Which of these steps are valid? Checking proposed lower bounds for the ²P° energy of Hf⁶³⁺

In Hf⁶³⁺, N = 9 electrons move around a fixed nucleus of charge Z = 72. In atomic units their nonrelativistic Hamiltonian is H = Σ h_i + Σ 1/r_ij, with h = −½∇² − Z/r and the second sum over the 36 pairs. We bound E, the lowest energy with total spin S = 1/2, orbital angular momentum L = 1 and odd parity, in the continuum and not just in a basis set. H conserves those and the z components of S and L, so we fix them all. States and levels of H always mean those of this sector. Working is shown rounded, but the final bounds have been verified in interval arithmetic from the exact integrals. Bounds on E are rounded outwards, and other bounds may be too. Some working uses unrounded values, so its last digits may not match, and a number printed as zero may only be small.

Shells and pairs
The levels of h are −Z²/2n², which is −2592 for the K shell (1s) and −648 for the L shell (2s and 2p). Call everything orthogonal to them external, or X. There h ≥ −Z²/18 = −288. The lowest occupation of the shells is K²L⁷, with a one-electron energy of −(15/8)Z² = −9720. Its only ²P° term comes from the configuration 1s² 2s² 2p⁵. Call it Φ. Here are the hydrogenic pair states, with the mean number of pairs that Φ has in each.
pair | number | ⟨r₁₂⟩ | ⟨1/r₁₂⟩
1s² ¹S | 1 | 0.03038 | 45.00
1s2s ¹S | 1 | 0.08570 | 16.69
1s2s ³S | 3 | 0.08697 | 13.53
1s2p ¹P° | 5/2 | 0.07095 | 18.71
1s2p ³P° | 15/2 | 0.07474 | 16.25
2s² ¹S | 1 | 0.1176 | 10.83
2s2p ¹P° | 5/2 | 0.09342 | 13.78
2s2p ³P° | 15/2 | 0.1237 | 9.562
2p² ¹S | 2/3 | 0.09489 | 15.61
2p² ³P | 6 | 0.1003 | 11.81
2p² ¹D | 10/3 | 0.09811 | 13.33
The pairs 2s² ¹S and 2p² ¹S have the same symmetry. The element between them is 0.02622 for r₁₂.

The upper bound
Summed over the pairs, the repulsion is 45.00 + 16.69 + 3·13.53 + (5/2)·18.71 + (15/2)·16.25 + 10.83 + (5/2)·13.78 + (15/2)·9.562 + (2/3)·15.61 + 6·11.81 + (10/3)·13.33 = 514, so the hydrogenic state has the energy −9206. With Z − q in place of Z in its orbitals, it has −(15/8)(Z² − q²) + 7.134(Z − q). That is least at q = 1.90, and gives E ≤ −9213. Hydrogenic orbitals with the separate charges 71.6 for 1s, 69.9 for 2s and 68.4 for 2p, made orthogonal in order of n, give E ≤ −9216.

A valid lower bound to start from
Bazley's inequality says that 1/r₁₂ ≥ Π(Π r₁₂ Π)⁻¹Π for any projector Π on pair states. For each pair we may choose Π according to where the other electrons are, since that commutes with everything that acts on the pair. Take Π to project on the KK, KL or LL pair states, whichever makes the number of K electrons 2. The resulting Hamiltonian conserves the occupation of the shells. With two K electrons, each pair within the K and L shells keeps a repulsion of 1/⟨r₁₂⟩. The exception is 2s² ¹S with 2p² ¹S, whose 2 × 2 matrix has to be inverted. That gives them 9.064 and 11.23, with −2.504 between them. All other pairs keep nothing.

Φ keeps a repulsion of 32.91 + 11.67 + 3·11.50 + (5/2)·14.09 + (15/2)·13.38 + 9.064 + (5/2)·10.70 + (15/2)·8.084 + (2/3)·11.23 + 6·9.974 + (10/3)·10.19 = 412, which gives an energy of −9308. Each other occupation that occurs in the sector has a floor under its energy.
occupation | one-electron energy ≥ | lowest term | repulsion kept | floor
K²L⁶X | −9360 | 1s² 2s² 2p⁴ ³P | 327 | −9033
K²L⁵X² | −9000 | 1s² 2s² 2p³ ⁴S° | 252 | −8748
Of the remaining occupations that symmetry doesn't rule out, K²L⁴X³ has the lowest floor, −8453.
So −9308 ≤ E ≤ −9216. Here, as exercises, are some proposals for other steps that a proof might take. We set them knowing the answers, and any of them may be wrong on purpose. An operator inequality has to hold in every state, so one test function can refute it, but only an argument can confirm it.

Proposal 1
Use the screened 2p orbitals of charge 68.4, with projector p, in place of the hydrogenic ones. For l = 1, bound the one-electron operator by h ≥ −653.41p − 360(1 − p).
Check: In the screened orbital itself ⟨h⟩ = −646.38, so no harm shows there. But h couples it to other orbitals. Its squared overlap with the true 2p is [4·68.4·72/140.4²]⁵ = 0.99672. In the true orbital the left side is −648.00, and the right side is −653.41·0.99672 − 360·0.00328 = −652.45. To find a valid coefficient, note that h + 360 has one negative level with l = 1, and that the next level of h is −288.0. So the mean of its inverse in the screened orbital is at most G = −0.99672/288.0 + 0.00328/72.0 = −0.003415. Since that is negative, h + 360 ≥ p/G. Any coefficient of p up to −360 + 1/G = −652.81 is therefore valid, and so is the step.

Proposal 2
Use Onsager's inequality, Σ 1/r_ij ≥ Σ (w∗σ)(r_i) − ½∫σ(w∗σ) − Nw(0)/2 for any charge σ, with w(r) = 1/(r + 0.056).
Check: This w is at most 1/r. The argument also needs the w-energy of the electrons minus σ to be nonnegative, so the Fourier transform of w must be nonnegative. This w is the integral over t > 0 of exp(−0.056t) exp(−tr), and exp(−tr) has the transform 8πt/(k² + t²)². So the step is valid. Its last term costs 9·17.9/2 = 80.4, where the whole repulsion of Φ is 514.

Proposal 3
Remove the angles, with 1/r₁₂ ≥ 1/√(r₁² + r₂²).
Check: The mean of 1/r₁₂ over directions is 1/max(r₁, r₂), which has the sum 535 in Φ. But the inequality has to hold in every direction. With the electrons on opposite sides at the same radius r, it needs 1/2r ≥ 1/(√2 r). So the step is false. The coefficient can be at most 1/√2.

Proposal 4
Pay for the singularity with Hardy's inequality. For triplet pairs such as 1s2s ³S, use −½∇₁² − ½∇₂² ≥ 4/r₁₂².
Check: The pair's kinetic energy is that of its centre of mass, which can be as small as we like, plus −∇² in the relative position. A triplet's relative motion has odd angular momentum, at least l = 1. Writing its radial function as y(log r)/√r turns ⟨−∇² − c/r²⟩ into ∫[y′² + ((l + ½)² − c)y²], and y can vary as slowly as we like. So the limit is c = 2.25, and the step is false. That pair state alone wouldn't have told us, as its two sides are 3240 and 897.

Proposal 5
Let each K electron screen the others like a point charge of 0.6. That is, for a pair with exactly one electron in the 1s orbital, take the mean of 1/r₁₂ to be at least 0.6 times the other electron's mean of 1/r.
Check: An L electron has ⟨1/r⟩ = Z/4. So the KL pairs of Φ would need a repulsion of at least 151, and have 16.69 + 3·13.53 + (5/2)·18.71 + (15/2)·16.25 = 226. So it holds in Φ. But it is false as an inequality, since an electron close to the nucleus has any large 1/r, while the potential of the 1s cloud never exceeds 72.

Proposal 6
Carry our bound over to the same term of Te⁴³⁺ by scaling, which gives −9308·(52/72)² = −4856.
Check: With lengths in units of 1/Z, H/Z² is a fixed one-electron operator plus 1/Z times the repulsion. So E/Z² can only fall as Z rises, and a lower bound on it carries over to smaller charges only. A trial state for Te⁴³⁺, with the charges 51.6 for 1s, 49.9 for 2s and 48.4 for 2p, made orthogonal in order of n, has the energy −4709. So the step is valid, and leaves a window of 146.

Proposal 7
For the pair state ψ = 1s2s ¹S, use 1/r₁₂ ≥ w|ψ⟩⟨ψ| with w = ⟨1/r₁₂⟩⟨r₁₂⟩²/⟨r₁₂²⟩.
Check: Here w = 16.69·0.08570²/0.008681 = 14.1. The sharpest test is the function f = r₁₂ψ, for which the left side is ⟨f|1/r₁₂|f⟩ = ⟨r₁₂⟩ = 0.0857 and the right side is w⟨r₁₂⟩² = 0.104. So the step is false. The most that ψ can keep this way is 1/0.08570 = 11.7.